One electron on the bare nuclei of C₅H₇F₃ (SMILES C=CC(C)C(F)(F)F)

The 15 nuclei of C₅H₇F₃ are fixed by this idealized Z-matrix, in bohr and degrees:
C1
C2 C1 2.55
C3 C2 2.85 C1 124
C4 C3 2.9 C2 109 C1 −115
C5 C3 2.9 C2 113 C1 125
F6 C5 2.55 C3 112 C2 60
F7 C5 2.55 C3 112 C2 −60
F8 C5 2.55 C3 111 C2 180
H9 C1 2.05 C2 121 C3 180
H10 C1 2.05 C2 122 C3 0
H11 C2 2.05 C1 119 H9 0
H12 C3 2.05 C2 109 C1 5
H13 C4 2.05 C3 112 C2 −65
H14 C4 2.05 C3 111 C2 175
H15 C4 2.05 C3 111 C2 60
One nonrelativistic electron in ℝ³ has H = −½Δ − Σ Zᵢ/rᵢ in atomic units. We enclose the deepest levels of this ion, C₅H₇F₃⁶³⁺.

Bounds are rounded outwards (lower ones down, upper ones up). Percentages come from the printed numbers.

Near a nucleus Z, the other 14 attract by Φ + U₁ + U₂ + …, where the multipole Uₗ has the angular mean square (Mₗrˡ)²/(2l+1), so M₁ is the field. Its 1s level should be near e = −Z²/2 − Φ. Distances are shown rounded, but all sums use them unrounded.
F6: Φ = 6/7.97 + 6/5.56 + 6/4.52 + 6/5.42 + 6/2.55 + 9/4.10 + 9/4.11 + 1/9.26 + 1/9.10 + 1/5.17 + 1/6.22 + 1/4.84 + 1/6.13 + 1/7.33 ≈ 12.084, so e ≈ −52.584. The fields, 0.92 from C5, 0.54 from F7, 0.53 from F8, 0.29 from C3 and 10 more, combine to M₁ = 2.37; M₂ = 0.502 and M₃ = 0.143.
F7: Φ = 6/7.03 + 6/5.56 + 6/4.52 + 6/6.99 + 6/2.55 + 9/4.10 + 9/4.11 + 1/8.50 + 1/7.49 + 1/6.24 + 1/5.000 + 2×1/7.54 + 1/8.58 ≈ 11.851, so e ≈ −52.351. The fields, 0.92 from C5, 0.54 from F6, 0.53 from F8, 0.29 from C3 and 10 more, combine to M₁ = 2.36; M₂ = 0.523 and M₃ = 0.148.
F8: Φ = 6/8.98 + 6/7.02 + 6/4.50 + 6/5.36 + 6/2.55 + 2×9/4.11 + 1/10.8 + 1/9.23 + 1/7.76 + 1/4.95 + 1/6.000 + 1/4.81 + 1/7.22 ≈ 11.754, so e ≈ −52.254. The fields, 0.92 from C5, 0.53 from F6, 0.53 from F7, 0.30 from C3 and 10 more, combine to M₁ = 2.39; M₂ = 0.526 and M₃ = 0.148.

Cutting space into disjoint balls and their exterior, with Neumann conditions, lowers every level. For a nucleus alone in a ball of radius d, the slopes of hydrogen's regular s and p solutions at Zd give floors, in units of Z²: F (d = 1) has its first two levels above −0.501×81 and −0.149×81; C (d = 0.7) has no level under −0.522×36; H (d = 0.6) has no level under −2.557. In C5's ball the others attract by at most Σ Z/(distance − 0.7) ≈ 6/6.18 + 6/4.09 + 6/2.2 + 6/3.99 + 3×9/1.85 + 1/7.84 + 1/6.79 + 1/4.69 + 1/3.33 + 1/4.45 + 1/4.48 + 1/5.81, which rounds up to 22.7. The exterior's potential is harmonic, so it is lowest on some ball's surface. For each ball, here are that attraction, the floors under its first two levels, and the floor under the potential on its surface.
ball | others | first | second | surface
C1 | 13.0 | −31.8 | – | −21.6
C2 | 16.4 | −35.2 | – | −25.0
C3 | 19.1 | −37.9 | – | −27.7
C4 | 15.1 | −33.9 | – | −23.7
C5 | 22.7 | −41.5 | – | −31.3
F6 | 16.2 | −56.8 | −28.3 | −25.2
F7 | 15.9 | −56.5 | −28.0 | −24.9
F8 | 15.8 | −56.4 | −27.9 | −24.8
H12 (the worst H) | 17.8 | −20.4 | – | −19.5
So at most 3 levels lie under ρ = −41.5, set by C5's first level, and the ground energy is at least −56.8, against −2048 for the united atom. The balls tried give no ρ a full hartree above the 1s levels of C, so those aren't enclosed.

With that count, Temple's lower bound lies about σ²/(−41.5 − e) under the energy of a trial function with variance σ². A plain 1s has σ² ≈ M₁²/Z² + 9M₂²/2Z⁴ + 45M₃²/Z⁶. The factor 1 + Σ Uₗ(1/(lZ²) + r/((l+1)Z)), over l ≤ L, cancels those multipoles and gains about 9M₁²/4Z⁴ + 15M₂²/2Z⁶ + 525M₃²/8Z⁸.
F6: σ² ≈ 2.37²/81 + 0.502²/1458 + 0.143²/11810 ≈ 0.070, and with every remainder bounded it is at most 0.070, costing 0.070/11.1 = 0.0063. Polarizing gains 0.0019 + 3.6×10⁻⁶ + 3.1×10⁻⁸, and leaves σ² ≤ 0.00029, 3.1×10⁻⁵, 2.8×10⁻⁵ for L = 1, 2, 3.
F7: σ² ≈ 2.36²/81 + 0.523²/1458 + 0.148²/11810 ≈ 0.069, and with every remainder bounded it is at most 0.070, costing 0.070/10.9 = 0.0064. Polarizing gains 0.0019 + 3.9×10⁻⁶ + 3.3×10⁻⁸, and leaves σ² ≤ 0.00031, 3.1×10⁻⁵, 2.8×10⁻⁵ for L = 1, 2, 3.
F8: σ² ≈ 2.39²/81 + 0.526²/1458 + 0.148²/11810 ≈ 0.071, and with every remainder bounded it is at most 0.071, costing 0.071/10.8 = 0.0066. Polarizing gains 0.0020 + 3.9×10⁻⁶ + 3.3×10⁻⁸, and leaves σ² ≤ 0.00032, 3.2×10⁻⁵, 2.9×10⁻⁵ for L = 1, 2, 3.

Lehmann's method treats the 3 functions together: if (H−λ)(H−ρ) is negative on the span of m of them, m levels lie between λ and ρ. Terms between sites are bounded by Cauchy–Schwarz. This and Ritz's upper bounds take 0.4 s of interval arithmetic. The table has each level's enclosure without polarization, its widths before rounding as L grows, and the best enclosure.
level | near | L=0 | widths at L=1, 2, 3 | best | width/Φ
1 | F6 | [−52.5903, −52.5839] | 3×10⁻⁵, 2×10⁻⁶, 2×10⁻⁶ | [−52.585873, −52.585869] | 3×10⁻⁵%
2 | F7 | [−52.3578, −52.3514] | 3×10⁻⁵, 2×10⁻⁶, 2×10⁻⁶ | [−52.353325, −52.353322] | 3×10⁻⁵%
3 | F8 | [−52.2606, −52.2539] | 3×10⁻⁵, 3×10⁻⁶, 2×10⁻⁶ | [−52.255882, −52.255879] | 3×10⁻⁵%

The F levels spread over at least 0.329, from F6 up to F8. To more digits F8's e is in [−52.2539128, −52.2539127], so level 3 lies between 0.00196 and 0.00197 below it. The balls' −56.8 was 8.0% too low.